A local average in the hard-core lattice gas on a three-dimensional net with coordination 4 and 5

The infinite net has sites A, B and C in each cell (x,y,z). The bonds are A–B, A–B(1,0,0), A–B(0,0,−1), A–C(0,−1,0), A–C(0,−1,−1), B–C, B–C(0,0,−1) and their translates, where a bare letter means cell 0. Each site holds n = 0 or 1 particles. The Boltzmann weight has a factor (1 − nᵢnⱼ) for each bond and (2/3)^nᵢ for each site. Bound ⟨nᵢ⟩ on site B, averaged over the lattice's symmetries, in any periodic Gibbs state.

Bounds are rounded outwards (lower ones down, upper ones up), and the gaps between them come from the printed numbers.

Averaging over lattice symmetries keeps a state Gibbs. In a Gibbs state any finite set of free sites has Boltzmann probabilities given its boundary (the Dobrushin–Lanford–Ruelle equations), but the boundary's distribution is unknown. So any quantity's average lies between its least and greatest conditional mean, and terms that average to zero by symmetry may be added to it first. The tables give these conditional means, with one boundary state for each distinct row of means, and in each ⟨X⟩ is the wanted average. Boundary states that break an exclusion, or leave the free sites no allowed state, cannot occur and are left out.

Let site 0 = A be free, with the boundary 1 = B, 2 = B(1,0,0), 3 = B(0,0,−1), 4 = C(0,−1,0), 5 = C(0,−1,−1). Take X = n₀ and Y = (n₁ + n₃)/2. By symmetry ⟨X⟩ = ⟨Y⟩.
boundary | odds 0:1 | X | Y | X − (X − Y) | X − (2/7)(X − Y)
00000 | 3:2 | 2/5 | 0 | 0 | 2/7
00001 | 1:0 | 0 | 0 | 0 | 0
00100 | 1:0 | 0 | 1/2 | 0.500 | 0.143
10100 | 1:0 | 0 | 1 | 1.000 | 2/7
X − (X − Y) is least at 00000 and 00001, so ⟨X⟩ ≥ 0. X − (2/7)(X − Y) is greatest at 00000 and 10100, so ⟨X⟩ ≤ 2/7.

Let sites 0 = A and 1 = B(1,0,0) be free, with the boundary 2 = B, 3 = B(0,0,−1), 4 = C(0,−1,0), 5 = C(0,−1,−1), 6 = A(1,0,0), 7 = A(1,0,1), 8 = C(1,0,0), 9 = C(1,0,−1). Take X = (n₀ + n₁)/2 and Y = (n₂ + n₃ + n₆ + n₇)/4. By symmetry ⟨X⟩ = ⟨Y⟩.
boundary | odds 00:01:10 | X | Y | X − (X − Y) | X − (1/7)(X − Y)
00000000 | 3:2:2 | 2/7 | 0 | 0 | 12/49
00000001 | 3:0:2 | 1/5 | 0 | 0 | 0.171
00000100 | 3:0:2 | 1/5 | 1/4 | 0.250 | 0.207
00001100 | 3:0:2 | 1/5 | 1/2 | 0.500 | 0.243
00010001 | 1:0:0 | 0 | 0 | 0 | 0
00010100 | 1:0:0 | 0 | 1/4 | 0.250 | 0.036
00011100 | 1:0:0 | 0 | 1/2 | 0.500 | 0.071
01001100 | 1:0:0 | 0 | 3/4 | 0.750 | 0.107
11001100 | 1:0:0 | 0 | 1 | 1.000 | 0.143
X − (X − Y) is least at 00000000, 00000001 and 00010001, so ⟨X⟩ ≥ 0. X − (1/7)(X − Y) is greatest at 00000000, so ⟨X⟩ ≤ 12/49.

Using every such identity gives a linear program for the boundary states' probabilities. Each row below adds one set of free sites, which replaces any that it contains. Gaps are relative to |⟨nᵢ⟩|, which is 0.173 at the last row's midpoint.
region added | unknowns | ⟨nᵢ⟩ ≥ | ⟨nᵢ⟩ ≤ | gap | time
each single site | 27 | 0.051 | 0.286 | 136% | 0.01 s
C(0,−1,−1), A | 72 | 0.122 | 0.214 | 53% | 0.02 s
A, B(1,0,0) | 148 | 0.122 | 0.199 | 45% | 0.04 s
B(0,0,−1), A | 226 | 0.122 | 0.199 | 45% | 0.07 s
C(0,−1,−1), C(0,−1,0), A | 238 | 0.122 | 0.199 | 45% | 0.06 s
C(0,−1,0), A, A(0,0,1) | 394 | 0.137 | 0.199 | 36% | 0.1 s
C(0,−1,−1), B(0,−1,0), C(0,−1,0), A | 409 | 0.144 | 0.199 | 32% | 0.1 s
C(0,0,−1), A, B, C, A(0,0,1) | 1,419 | 0.152 | 0.199 | 27% | 2 s
C(0,0,−1), C(0,−1,0), A, B, C, A(0,0,1) | 1,375 | 0.153 | 0.193 | 23% | 2 s

In row 7, the range is [0.000, 0.401] from one region and its own symmetries alone, [0.133, 0.244] with identities between single sites and [0.143, 0.206] with those between pairs. The largest shifts, in total variation, that each neighbour alone can cause in a site's distribution sum to as much as 5×2/5 = 2.00, so Dobrushin's criterion does not apply. With the weight (2/3)^(nᵢ) changed to w^(nᵢ), row 7 gives [0.117, 0.138] at w = 1/3, [0.134, 0.171] at w = 1/2, [0.149, 0.218] at w = 4/5 and [0.151, 0.228] at w = 7/8.